The transverse-field Ising model on a square trapezohedron, at Γ = 1

With Pauli matrices on 10 sites, H = C − Γ Σ Xᵢ and C = Σ J ZᵢZⱼ over 16 bonds:
J = 2 on 1–8, 3–4, 6–10
J = 1 on 1–9, 2–10, 3–9, 4–5, 5–6, 5–9, 6–7, 7–8, 7–9
J = −1 on 1–2, 2–3, 4–10, 8–10
Bound the lowest energy E₀.

Bounds are rounded outwards (lower ones down, upper ones up), and the values g(b) are rounded down before they are summed. Errors come from the printed bounds.

C is least, −15, in 4 configurations, such as {1,2,3,5,6,7} down, which frustrates 5–6, 6–7. So −15 − 10×1 = −25 ≤ E₀ ≤ −15. Give each site half of its bonds' energy, of size at most ½Σ|J|. Xᵢ anticommutes with that, so E₀ ≥ −3×√(1² + 1.5²) − 6×√(1² + 2²) − √(1² + 2.5²) ≥ −21.518. That ignores frustration. Sharing out only 0.7C, and bounding the rest by C's minimum, E₀ ≥ −0.3×15 − 3×√(1² + 1.05²) − 6×√(1² + 1.4²) − √(1² + 1.75²) ≥ −21.189.

No off-diagonal element is positive, so E₀ ≥ min Hψ/ψ over configurations, for any ψ > 0 (Barta). Take ψ = r^(C/2) with r = 0.697. If flipping site i raises C by 2bᵢ, then Hψ/ψ = Σ g(bᵢ) with g(b) = −b/2 − 0.697ᵇ, which is at least −2.665 at b = 5, −2.237 at 4, −1.839 at 3, −1.486 at 2, −1.197 at 1, −1 at 0, −0.935 at −1, −1.059 at −2, −1.454 at −3, −2.238 at −4, −3.58 at −5. The worst configuration at each value of C:
C | configurations | down spins of the worst | Hψ/ψ
−15 | 4 | {1,2,3,5,6,7} | g(5) + 5g(4) + g(3) + 2g(1) + g(0) ≥ −19.083
−13 | 6 | {1,2,3,5,6} | g(5) + 3g(4) + g(3) + 3g(2) + g(1) + g(−1) ≥ −17.805
−11 | 10 | {1,2,3,6} | g(5) + 3g(4) + g(3) + 2g(2) + g(0) + 2g(−1) ≥ −17.057
−9 | 32 | {1,2,3,5} | 3g(4) + 2g(3) + 2g(2) + g(1) + g(−2) + g(−3) ≥ −17.071
−7 | 72 | {1,2,3,5,6,7,9} | g(5) + 2g(4) + g(3) + 2g(2) + g(0) + 2g(−1) + g(−4) ≥ −17.058
−5 | 94 | {4,8,9} | 3g(4) + 2g(2) + 3g(1) + g(−4) + g(−5) ≥ −19.092
−3 | 114 | {1,2,3} | 2g(4) + g(3) + 2g(2) + g(1) + g(0) + 2g(−3) + g(−4) ≥ −16.628
−1 | 180 | {1,3,4,5,7} | 2g(4) + g(3) + g(2) + g(1) + g(0) + g(−2) + 2g(−3) + g(−4) ≥ −16.201
1 | 180 | {1…7,9} | g(4) + 2g(3) + g(2) + g(0) + g(−1) + g(−2) + g(−3) + 2g(−4) ≥ −16.325
3 | 114 | {1,4,8,9} | g(4) + 2g(2) + 2g(1) + g(−1) + g(−2) + 2g(−4) + g(−5) ≥ −17.653
5 | 94 | {3,4,5,8,9} | g(4) + g(2) + g(1) + g(0) + 2g(−1) + g(−2) + 2g(−4) + g(−5) ≥ −16.905
7 | 72 | {1,3,4,5,7,8} | g(4) + 2g(1) + g(0) + 2g(−2) + g(−3) + 2g(−4) + g(−5) ≥ −17.259
9 | 32 | {1,3,4,5,6,8,9} | g(3) + g(2) + g(−1) + 2g(−2) + 2g(−3) + 3g(−4) ≥ −16
11 | 10 | {1,3,4,8,9} | 2g(1) + g(0) + 2g(−2) + g(−3) + 3g(−4) + g(−5) ≥ −17.26
13 | 6 | {1,3,4,5,8,9} | g(1) + g(−1) + 3g(−2) + g(−3) + 3g(−4) + g(−5) ≥ −17.057
15 | 4 | {1,3,4,5,7,8,9} | g(0) + 2g(−1) + g(−3) + 5g(−4) + g(−5) ≥ −19.094
So Barta's bound is E₀ ≥ −19.094.

The eigenvector certifies −17.62913 ≤ E₀ ≤ −17.62912. It has mean X ≈ 0.42, and weight ≈ 0.69 on the 4 minima of C. Optimized Barta and Rayleigh bounds, with sizes counted after symmetry, and errors from that upper end relative to the 2.62912 that it gains below −15:
  log ψ ∝ C (1 parameter): −19.079 (55%) and −16.993 (24%)
  a weight per bond (9 parameters): −18.695 (41%) and −17.345 (11%)
  + ZᵢZⱼ at distance 2 (22 parameters): −17.874 (9.3%) and −17.554 (2.9%)
  + all ZᵢZⱼ (27 parameters): −17.814 (7.0%) and −17.573 (2.1%)
  + any function of each bᵢ (37 parameters, 0.1 s): −17.682 (2.0%) and −17.611 (0.69%)
Minimizing ⟨H⟩ subject only to ⟨O†O⟩ ≥ 0 needs no enumeration. It gives −18.363 (28%; 88 moments) with O spanned by 1 and single Paulis, −18.205 (22%; 194 moments) with bond ZZ too and −17.654 (0.95%; 1244 moments, 0.7 s) with all bond strings.

The two simple lower bounds at other fields, each retuned, with wC shared out among the sites and the rest bounded by C's minimum:
Γ | w | anticommutation ≥ | r | Barta ≥ | E₀ ≤
0.25 | 0.15 | −16.56 | 0.52 | −15.65 | −15.35
3 | 1 | −35.61 | 0.8553 | −34.41 | −32.21
10 | 1 | −101.84 | 0.9515 | −101.46 | −100.62